Closed-walk bounds for the Γ-matrix Kitaev model on a bond-depleted dice lattice, K = (1, 1, 1)

Spins 3/2, each with five anticommuting Hermitian matrices Γ that square to 1, sit on an infinite dice lattice with 1/6 of its bonds removed. Its 2D cell has three sites (A, B, C), and B(1,−1) is B shifted by (1,−1) cells. Each cell's five bonds form three symmetry classes:
class 1, K₁ = 1: A–B, A–B(1,−1) (making chains)
class 2, K₂ = 1: A–B(0,−1) (making dimers)
class 3, K₃ = 1: A–C, A–C(1,−1) (making chains)
A site uses a different Γ for each of its bonds in H = Σ K ΓᵢΓⱼ. Bound the ground-state energy per site, e, without assuming a flux sector.

Bounds are rounded outwards (lower ones down, upper ones up), and any percentage after “over” down. Gaps come from the printed bounds.

Kitaev's mapping turns H into free Majorana fermions with conserved bond signs uᵢⱼ = −uⱼᵢ = ±1. For the best signs, e = −⟨|ε|⟩/2, averaged over the eigenvalues ε of Mᵢⱼ = iKuᵢⱼ. Row sums show |ε| ≤ 5. The moments μₙ = ⟨εⁿ⟩ count closed walks, and odd loops cancel against their reverses. Let w₁, w₂, w₃ be the mean product of iu around these loops, from −1 (π flux) to 1:
w₁: A–B(1,−1)–A(1,−1)–C(1,−1), one square a cell
w₂: A–B–A(0,1)–B(1,0)–A(1,0)–B(1,−1), one hexagon a cell
w₃: A–B–A(0,1)–C(1,0)–A(1,0)–B(1,−1), one hexagon a cell
With ΣK² = 5 at A, 3 at B and 2 at C,
  μ₂ = 10/3
  μ₄ = 22 + (8/3)w₁
  μ₆ = 502/3 + 44w₁ + 4w₂ + 4w₃
  μ₈ = 4138/3 + (1664/3)w₁ + 96w₂ + (272/3)w₃ + 32v
where −1 ≤ v ≤ 1 averages the five further loops a cell that 8 steps can trace.

Per cell, M maps the amplitudes of two B and C sites onto only one A site, so 1/3 of the modes are zero in every sector. Leaving those out makes μ₀ = 2/3. Cauchy–Schwarz gives e ≥ −√(μ₀μ₂)/2 ≥ −0.7454. An even polynomial that touches t = |ε| from above at 2 and 3 uses more:
  1116 + 583t² − 32t⁴ + t⁶ − 1500t = (t − 2)²(t − 3)²(31 + 10t + t²) ≥ 0.
Averaging gives 1500⟨|ε|⟩ ≤ 6452/3 − (124/3)w₁ + 4w₂ + 4w₃, which is at most 2200, at w₁ = −1, w₂ = 1 and w₃ = 1. So e ≥ −11/15 > −0.7334.

For a trial sector, take u = 1 along each bond as listed, but −1 on A–B(1,−1) and A(0,1)–C(1,0), repeated by (1,0) and (1,−2). Then w₁ = −1, w₂ = −1 and w₃ = 1, and this sector has μ₄ = 58/3 and μ₆ = 370/3. Hölder's inequality gives e ≤ −√(μ₂³/μ₄)/2 ≤ −0.6920, and polynomials under |ε| of degree 8, 12 and 60 give −0.7277, −0.7292 and −0.7293. An uncertified band sum is −0.7294.

Any even polynomial above |ε| on [0, 5] bounds e from below once every loop is given its worst flux. A linear program picks one of each degree, and Sturm's theorem checks it. The last two columns describe the uncertified optimum, and like the gap they use the loop relations.
degree | loop types | e ≥ | with loop relations | relative gap to −0.7293 | touches at t | w₁, w₂, w₃
2 | 0 | −0.7454 | −0.7454 | 2.2% | 2.2 | –
4 | 1 | −0.7396 | −0.7396 | 1.4% | 2.2, 5.0 | −1
6 | 3 | −0.7334 | −0.7297 | 0.055% | 1.7, 2.6 | −1, 1, −1
8 | 6 | −0.7334 | −0.7296 | 0.041% | 1.7, 2.6, 5.0 | −1, −1, 1
10 | 19 | −0.7334 | −0.7295 | 0.027% | 1.7, 2.2, 2.7 | −1, −1, 1
12 | 56 | −0.7334 | −0.7295 | 0.027% | 1.7, 2.2, 2.7, 5.0 | −1, −1, 1
Loops of types 1 and 2 merge into one of type 3, whose sign is their product. That relation requires −w₁ + w₂ + w₃ ≤ 1. Without the relations, the optimum at degree 6 has w₁ = −1, w₂ = 1 and w₃ = 1, which makes the left side 3.

The best lower bound is the table's entry for degree 10 with loop relations, from a separate polynomial that isn't printed. So −0.7295 ≤ e ≤ −0.7293. At degree 12 with the loop relations, w₁ ≥ −0.98 would force e ≥ −0.7292, so over 99% of those squares have π flux; and w₂ ≥ −0.55 would force e ≥ −0.7292, so over 77% of those hexagons have π flux; and w₃ ≤ 0.55 would force e ≥ −0.7292, so over 77% of those hexagons have zero flux.